Temple and Lehmann bounds for a sum of two powers in the s wave

In the continuum in three dimensions, H = −∇² + V(r) (ħ = 1, mass ½), with V(r) = r^(3/2) + 0.2r. Bound the lowest level E with ℓ = 0, using N-term polynomials in r times r e^(−1.25r) or in r² times r e^(−0.4r²) as reduced radial functions. Errors are relative to the kinetic energy.

Bounds are rounded outwards (lower ones down, upper ones up), and Temple's parameter ρ is rounded down. Errors and the gap come from the printed numbers.

Temple's bound, E ≥ ⟨H⟩ − σ²/(ρ − ⟨H⟩) with σ² = ⟨H²⟩ − ⟨H⟩², follows from (H − E)(H − ρ) ≥ 0. It needs a ρ above ⟨H⟩ and no higher than the rest of this sector's spectrum. Interval arithmetic shows V ≥ 14.5479 − 0.00167616/sinh²(0.24r) − 14.183424 sech²(0.24r). That Pöschl–Teller potential, a constant plus α²s(s − 1)/sinh²(αr) − α²b(b + 1) sech²(αr) with α = 0.24, s = 0.97 and b = 15.2, adds −α²(b − s − 2n)² to that constant for n nodes. It therefore has its second level at 14.5479 − (0.24·12.23)² ≈ 5.933, so take ρ = 5.9. For reference, node counting gives 2.95997096 < E < 2.95997098, with a kinetic energy near 1.23. The tables give the N-term Ritz upper bound, that state's variance and Temple bound, and Lehmann's lower bound. Brackets give errors from the middle of the node count's interval.

For u = r e^(−1.25r), Hu/u = 2.5/r − 1.5625 + 0.2r + r^(3/2). ⟨1/r⟩ = 5/4 = 1.25, ⟨r⟩ = 6/5 = 1.2 and ⟨r^(3/2)⟩ = 21√10 √π/80 ≈ 1.47131, so ⟨H⟩ ≈ 3.27381. The square is 6.25/r² − 7.8125/r + 3.44140625 + 5√r − 0.625r − 3.125r^(3/2) + 0.04r² + 0.4r^(5/2) + r³, so ⟨H²⟩ ≈ 19.5313 − 9.7656 + 3.4414 + 5.2547 − 0.7500 − 4.5978 + 0.0768 + 1.0593 + 3.8400 ≈ 18.090 and σ² ≈ 7.372. Temple subtracts 7.372/2.626 ≈ 2.807.
With u normalized and ru added, the matrices of 1, H and H² are S ≈ [[1, 1.2], [1.2, 1.92]], H ≈ [[3.27381, 3.65736], [3.65736, 7.59439]] and G ≈ [[18.09, 7.67418], [7.67418, 39.7913]]. From the unrounded entries, Ritz's equation is λ² − 10.6301λ + 23.9298 ≈ 0. Lehmann's bound, the best Temple bound in the span, is the root below ρ of det(G − ρH − λ(H − ρS)), here λ² − 40.5546λ + 98.0364 ≈ 0.
N | Ritz | its σ² | its Temple bound | Lehmann
1 | 3.28 (26%) | 7.37 | 0.46 (203%) | 0.46 (203%)
2 | 3.237 (23%) | 4.52 | 1.53 (116%) | 2.58 (31%)
3 | 3.006 (3.7%) | 0.433 | 2.85 (8.9%) | 2.906 (4.4%)
4 | 2.973 (1.1%) | 0.789 | 2.70 (21%) | 2.910 (4.1%)
6 | 2.9633 (0.27%) | 0.0825 | 2.935 (2.0%) | 2.9550 (0.40%)
8 | 2.96035 (0.031%) | 0.0457 | 2.944 (1.3%) | 2.9576 (0.19%)
At N = 8 (70 ms), the Ritz state's innermost 1% of probability carries 85% of σ², and its outermost 1% carries 3%.

For u = r e^(−0.4r²), Hu/u = 2.4 + 0.2r + r^(3/2) − 0.64r². ⟨r⟩ = √5/√π ≈ 1.26156626, ⟨r^(3/2)⟩ ≈ 1.51136258 and ⟨r²⟩ = 15/8 = 1.875, so ⟨H⟩ ≈ 2.9636758. The square is 5.76 + 0.96r + 4.8r^(3/2) − 3.032r² + 0.4r^(5/2) + 0.744r³ − 1.28r^(7/2) + 0.4096r⁴, so ⟨H²⟩ ≈ 5.760000 + 1.211104 + 7.254540 − 5.685000 + 0.959479 + 2.346513 − 5.440905 + 2.400000 ≈ 8.805731 and σ² ≈ 0.022357. Temple subtracts 0.022357/2.9363 ≈ 0.007614.
Adding r²u gives S ≈ [[1, 1.875], [1.875, 5.85938]], H ≈ [[2.96368, 5.63149], [5.63149, 24.7902]] and G ≈ [[8.80573, 17.1982], [17.1982, 118.442]]. From the unrounded entries, Ritz's equation is λ² − 8.975951λ + 17.81606 ≈ 0. Lehmann's is λ² − 9.651869λ + 19.79414 ≈ 0.
N | Ritz | its σ² | its Temple bound | Lehmann
1 | 2.9637 (0.30%) | 0.0224 | 2.9560 (0.32%) | 2.9560 (0.32%)
2 | 2.9629 (0.24%) | 0.0196 | 2.9562 (0.31%) | 2.9563 (0.30%)
3 | 2.96031 (0.028%) | 0.003763 | 2.95902 (0.077%) | 2.95916 (0.066%)
4 | 2.96009 (0.0097%) | 0.00174 | 2.95949 (0.039%) | 2.95950 (0.038%)
6 | 2.959991 (0.0016%) | 0.000449 | 2.95983 (0.011%) | 2.95983 (0.011%)
8 | 2.9599766 (0.00046%) | 0.000177 | 2.959916 (0.0045%) | 2.959916 (0.0045%)
At N = 8 (90 ms), the Ritz state's innermost 1% of probability carries 34% of σ², and its outermost 1% carries 11%. The node count's ρ = 5.99 would take Lehmann's bound to 2.959922 (0.0040%).

With ρ = 5.9, the tables give at best 2.959916 ≤ E ≤ 2.9599766, a gap of 0.0049%.